Sturmian bounds for HeH₇⁸⁺ as a piece of the triangular lattice

Nuclei 1–8, of charges 1, 1, 1, 1, 2, 1, 1, 1, are fixed in the xy plane at (0,0), (1,1), (3,1), (4,0), (4,2), (5,1), (7,1) and (8,0), with x in units of 0.4 and y in units of 0.4√3. An electron in ℝ³, at distances r₁, …, r₈ from them, has H = −½Δ − 1/r₁ − 1/r₂ − 1/r₃ − 1/r₄ − 2/r₅ − 1/r₆ − 1/r₇ − 1/r₈ in atomic units. We enclose its ground energy E.

Bounds are rounded outwards (lower ones down, upper ones up), and the ratios Mv/v up for E's lower bound and down for its upper one. Gaps and percentages of −E come from the printed bounds.

The point group C₂v makes the sites within {1,8}, {2,7} and {3,6} equivalent. The table gives the distances Rᵢⱼ, the potential of the other charges Zⱼ, and ⟨H⟩ (rounded up) in each nucleus's own 1s orbital. Distances, overlaps and matrices are shown rounded, but used unrounded.
site | to 1 | to 2 | to 3 | to 4 | to 5 | to 6 | to 7 | to 8 | Σ Zⱼ/Rᵢⱼ | 1s energy
1 | 0 | 0.8 | 1.39 | 1.6 | 2.12 | 2.12 | 2.88 | 3.2 | 4.67 | −4.47
2 | 0.8 | 0 | 0.8 | 1.39 | 1.39 | 1.6 | 2.4 | 2.88 | 6.05 | −5.23
3 | 1.39 | 0.8 | 0 | 0.8 | 0.8 | 0.8 | 1.6 | 2.12 | 8.07 | −6.10
4 | 1.6 | 1.39 | 0.8 | 0 | 1.39 | 0.8 | 1.39 | 1.6 | 6.64 | −5.66
5 | 2.12 | 1.39 | 0.8 | 1.39 | 0 | 0.8 | 1.39 | 2.12 | 5.61 | −7.31
Site 5 gives E ≤ −7.31, and merging all 9 units of charge gives E ≥ −40.5.

In the inner product of −½Δ + k²/2, k/rᵢ = Σₙ Pᵢₙ/n, where Pᵢₙ projects on the n² Sturmians of shell n about site i (hydrogen orbitals, all with exponent k). So H ≥ −k²/2 exactly when K = Σ ZᵢPᵢₙ/n is at most k (Birman–Schwinger). Past shell N, replacing 1/n by 1/(N+1) raises K and gives a lower bound on E, while replacing it by 0 gives an upper bound. As Σₙ Pᵢₙ = 1, either leaves a finite matrix.

For N = 1, K ≤ 4.5 + ½Σ ZᵢPᵢ₁, and that sum's nonzero eigenvalues are those of Mᵢⱼ = S(Rᵢⱼ)Zⱼ, with the overlap S(R) = (1+kR)e^(−kR). For a positive v, the top one lies between the least and greatest (Mv)ᵢ/vᵢ (Collatz–Wielandt). At k = 5.6, S(0.8) = 0.062, S(1.39) = 0.0037, S(1.6) = 0.0013 and the rest are under 0.0005. Here are M, with its columns summed over equivalent sites, and a v:
M | 1,8 | 2,7 | 3,6 | 4 | 5 | v | Mv/v
1 | 1.000 | 0.062 | 0.004 | 0.001 | <0.001 | 1 | 1.068
2 | 0.062 | 1.000 | 0.063 | 0.004 | 0.007 | 1 | 1.137
3 | 0.004 | 0.063 | 1.062 | 0.062 | 0.124 | 1 | 1.316
4 | 0.003 | 0.007 | 0.124 | 1 | 0.007 | 1 | 1.142
5 | <0.001 | 0.007 | 0.124 | 0.004 | 2 | 1 | 2.136
So K ≤ 4.5 + 2.136/2 ≤ 5.6, and E ≥ −15.68.
For the upper bound, K ≥ Σ ZᵢPᵢ₁. At k = 2.7, S(0.8) = 0.364, S(1.39) = 0.112, S(1.6) = 0.071, S(2.12) = 0.022, S(2.4) = 0.011, S(2.88) = 0.0036 and S(3.2) = 0.0017. Here are M, with its columns summed over equivalent sites, and a v:
M | 1,8 | 2,7 | 3,6 | 4 | 5 | v | Mv/v
1 | 1.002 | 0.368 | 0.135 | 0.071 | 0.044 | 2 | 2.799
2 | 0.368 | 1.011 | 0.435 | 0.112 | 0.225 | 4 | 2.962
3 | 0.135 | 0.435 | 1.364 | 0.364 | 0.729 | 9 | 2.721
4 | 0.142 | 0.225 | 0.729 | 1 | 0.225 | 6 | 2.702
5 | 0.044 | 0.225 | 0.729 | 0.112 | 2 | 11 | 2.747
So K reaches 2.702 ≥ 2.7, and E ≤ −3.645.

More shells, with k tuned, give these bounds in interval arithmetic. Only functions invariant under C₂v are needed, as the ground state is positive.
N | functions | tail 9/(N+1) | lower | upper | gap/(−E) | time
1 | 5 | 9/2 | −15.2 | −3.7 | 140% | 20 ms
2 | 18 | 3 | −10.1 | −5.6 | 55% | 20 ms
3 | 44 | 9/4 | −8.78 | −6.86 | 23% | 40 ms
4 | 86 | 9/5 | −8.43 | −7.56 | 11% | 60 ms
6 | 236 | 9/7 | −8.28 | −8.12 | 1.9% | 0.2 s
8 | 500 | 1 | −8.252 | −8.199 | 0.64% | 0.2 s
12 | 1498 | 9/13 | −8.240 | −8.224 | 0.19% | 2.1 s
13 | 1869 | 9/14 | −8.239 | −8.226 | 0.16% | 3.2 s
From N = 8 to 13 the gap falls like N^−2.9. The upper bound passes site 5's −7.31 by N = 4. An uncertified Ritz calculation in 389 Gaussians gives −8.234.

A cut only misprices the weight beyond it. Here, uncertified, are the N = 13 trial state's weights ⟨Pᵢₙ⟩ in percent, the Gaussians' ⟨1/rᵢ⟩ = −∂E/∂Zᵢ, and the same derivative of the N = 2 lower bound.
site | n=1 | 2 | 3 | 4 | 5 | 6 | 7 | n>7 | ⟨1/rᵢ⟩ | at N=2
1 | 0.3 | 2.1 | 9.6 | 23.4 | 30.2 | 19.4 | 6.8 | 8.2 | 0.557 | 1.28
2 | 3.3 | 14.4 | 31.9 | 31.5 | 12.2 | 2.9 | 1.3 | 2.5 | 0.842 | 1.32
3 | 33.5 | 42.8 | 19.2 | 2.3 | 0.9 | 0.4 | 0.2 | 0.7 | 1.62 | 1.78
4 | 10.5 | 30.1 | 36.1 | 15.8 | 3.2 | 1.5 | 0.8 | 2.0 | 1.11 | 1.37
5 | 40.1 | 36.0 | 19.2 | 3.7 | 0.5 | 0.1 | 0.1 | 0.3 | 1.72 | 3.51
So ⟨−½Δ⟩ ≈ −8.234 + 2×0.557 + 2×0.842 + 2×1.62 + 1.11 + 2×1.72 ≈ 2.4. Cutting only some sites from 8 shells to 2 drops the lower bound from −8.252 to −8.992 for {1,8} (9.0% of −E), −8.588 for {2,7} (4.1%), −8.336 for {4} (1.0%), −8.297 for {3,6} (0.55%) and −8.281 for {5} (0.35%).

Changing the charge of {4}, at N = 8:
charge | E
0.25 | [−7.476, −7.417]
0.5 | [−7.724, −7.667]
0.75 | [−7.982, −7.927]
1 | [−8.252, −8.199]
1.25 | [−8.536, −8.486]
1.5 | [−8.841, −8.792]
E is concave in it, with slope −⟨1/r₄⟩. So the chords from 1 to 0.25 and 1.5 prove 0.96 ≤ ⟨1/r₄⟩ ≤ 1.29.